Bose–Hubbard model on the diamond lattice at fixed chemical potential: moment bootstrap

Each site of the infinite diamond lattice holds any number of bosons, n = b†b. A site has 4 neighbours.
H = −Σ_⟨ij⟩ (b_i†b_j + h.c.) + 8 Σ n_i(n_i − 1) − 11 Σ n_i.
Bound e, the lowest energy per site over all particle numbers.

Bounds and proved ranges are rounded outwards (lower ends down, upper ends up). Gaps come from the rounded bounds.

For a first lower bound, dropping (b_i − b_j)†(b_i − b_j) ≥ 0 from every bond leaves 8n(n − 1) − 15n on each site. For n = 0, 1, 2, … this convex function starts 0, −15, −14, 3, so e ≥ −15.

Trial states give the upper bounds −11.924 from a mean-field product with ⟨n⟩ = 1.26 and |⟨b⟩| = 0.87; −11.984 from a product of clusters of 4 sites.

The bootstrap works with the moments of a large periodic lattice's ground state, which stays a ground state when averaged over the space group, complex conjugation and the global phase. Let 1 be a neighbour of site 0, and average over the choices. Then
e = −11⟨n⟩ + 8⟨b†²b²⟩ − 4⟨b₀†b₁⟩.
Minimizing this under constraints that the ground state obeys gives a lower bound. For any operators O, the matrix ⟨O†O′⟩ is positive (positivity), and ⟨[H, O]⟩ = 0 (stationarity). As no O can lower the energy, the matrix G(O, O′) = ½⟨O†[H, O′] + O′†[H, O]⟩ is positive too (stability). For example,
G(b, b) = 11⟨n⟩ − 16⟨b†²b²⟩ + 4⟨b₀†b₁⟩
G(b†, b†) = −11 + 21⟨n⟩ + 16⟨b†²b²⟩ − 4⟨b₀†b₁⟩
G(n, n) = 4⟨b₀†b₁⟩
G(b², b²) = 6⟨b†²b²⟩ − 32⟨b†³b³⟩ + 8⟨b₀†²b₀b₁⟩
G(b†b², b†b²) = −5⟨b†²b²⟩ − 37⟨b†³b³⟩ − 16⟨b†⁴b⁴⟩ + 8⟨b₀†²b₀b₁⟩ + 4⟨b₀†³b₀²b₁⟩
G(b†², b†²) = −12 + 168⟨n⟩ + 186⟨b†²b²⟩ + 32⟨b†³b³⟩ − 16⟨b₀†b₁⟩ − 8⟨b₀†²b₀b₁⟩
G(b, b†b²) = −5⟨b†²b²⟩ − 16⟨b†³b³⟩ + 4⟨b₀†²b₀b₁⟩

The first rung is positivity for the operators 1, b₀², b₀³, and b, b† and n on site 0 and its 4 neighbours. Later rungs add stationarity and stability, which grow with the moments in use, and these groups of operators with their adjoints (not counting any that the first rung has):
hops (8 operators): b_i†b_j, n_j on bonds at site 0
far (24 operators): b within two steps
two-step (36 operators): b_i†b_k for two-step paths that contain site 0
cubics (42 operators): b_i, n_i b_i, n_i b_j, b_i†b_j² on the hops' bonds
pairs (17 operators): b_i², b_i b_j there
quartics (25 operators): b_i†²b_i², b_i†²b_i b_j, n_i n_j there
integers: ⟨O†(n₀ − m)(n₀ − m − 1)O′⟩ is positive, for m = 0…3 and O of degree 2 or less
Each dual certificate is checked in interval arithmetic. Its residual is controlled by a priori bounds ⟨b†ᵏbᵏ⟩ ≤ 2.0, 1.9, 1.0, 0.54, … for k = 1, 2, …, which follow from G(bᵏ, bᵏ) ≥ 0.

Each row keeps the earlier constraints. Where there was a choice, the first column shows the gap that each candidate would leave, and the best was taken. Gaps to −11.984 are relative to the size of the best trial state's hopping energy, which is 3.05.
gap if added | added | moments | largest matrix | e ≥ | gap | seconds (other candidates excluded)
– | first rung | 7 | 6 | −16.532 | 149% | 0.02
– | stationarity and stability | 11 | 6 | −16.532 | 149% | 0.02
hops 36%, far 149%, two-step 89%, cubics 49%, pairs 149%, quartics 86%, integers 99% | hops | 32 | 14 | −13.073 | 36% | 0.03
far 36%, two-step 29%, cubics 31%, pairs 33%, quartics 18%, integers 36% | quartics | 73 | 39 | −12.545 | 18% | 0.06
far 18%, two-step 15%, cubics 18%, pairs 18%, integers 17% | two-step | 129 | 75 | −12.432 | 15% | 0.2
far 14%, cubics 14%, pairs 15%, integers 14% | integers | 138 | 75 | −12.415 | 14% | 0.3
far 14%, cubics 13%, pairs 14% | cubics | 199 | 75 | −12.393 | 13% | 0.5
far 12%, pairs 13% | far | 251 | 75 | −12.362 | 12% | 0.6
– | pairs | 251 | 75 | −12.361 | 12% | 0.7
The last rung has 28 stationarity equations. Its gap is 30% without stability, 21% without quartics, 16% without hops, 14% without two-step, 14% without cubics, 13% without far, 13% without integers, 13% without stationarity and still 12% without pairs.

Some optimal moments of the first and last rungs follow. They are uncertified, and quantities at an optimum use their unrounded values. Extremizing a moment on the last rung, with the energy held below the best trial state's, proves a range for it. A dash marks a first-rung moment that isn't in e.
moment | first rung | last rung | proved range
⟨n⟩ | 1.44 | 1.27 | 1.09 to 1.41
⟨b†²b²⟩ | 0.63 | 0.62 | 0.25 to 0.90
⟨b₀†b₁⟩ | 1.44 | 0.83 | 0.48 to 1.00
⟨n₀n₁⟩ | – | 1.56 | 1.16 to 1.90
⟨b†³b³⟩ | – | 0.051 | 0.005 to 0.102
At the last optimum, G(b, b†b²)² ≤ G(b, b) G(b†b², b†b²) reads 0.906² ≤ 7.41 × 1.40. The density is strictly between 1 and 2, which excludes a Mott insulator of integer filling. In all, −12.361 ≤ e ≤ −11.984. Fitted to the last rung's moments, the operator A ≈ b₀ + 2.33n₀b₀ − 0.64 Σ_j b_j + 0.17n₀ Σ_j b_j − 0.36 Σ_j n_j b_j has ⟨A†A⟩ = 0.027 before rounding, against 1.3 for its first term alone, so its square is a nearly tight constraint.

With stationarity, stability, hops, quartics and two-step added, at other chemical potentials:
coefficient of Σ n | e ≥ | trial state's e | ⟨n⟩
−3 | −4.07 | −3.57 | 0.64 to 1.04
−7 | −7.89 | −7.45 | 0.84 to 1.21
−15 | −18.22 | −17.62 | 1.29 to 1.79
−19 | −25.14 | −24.42 | 1.56 to 2.04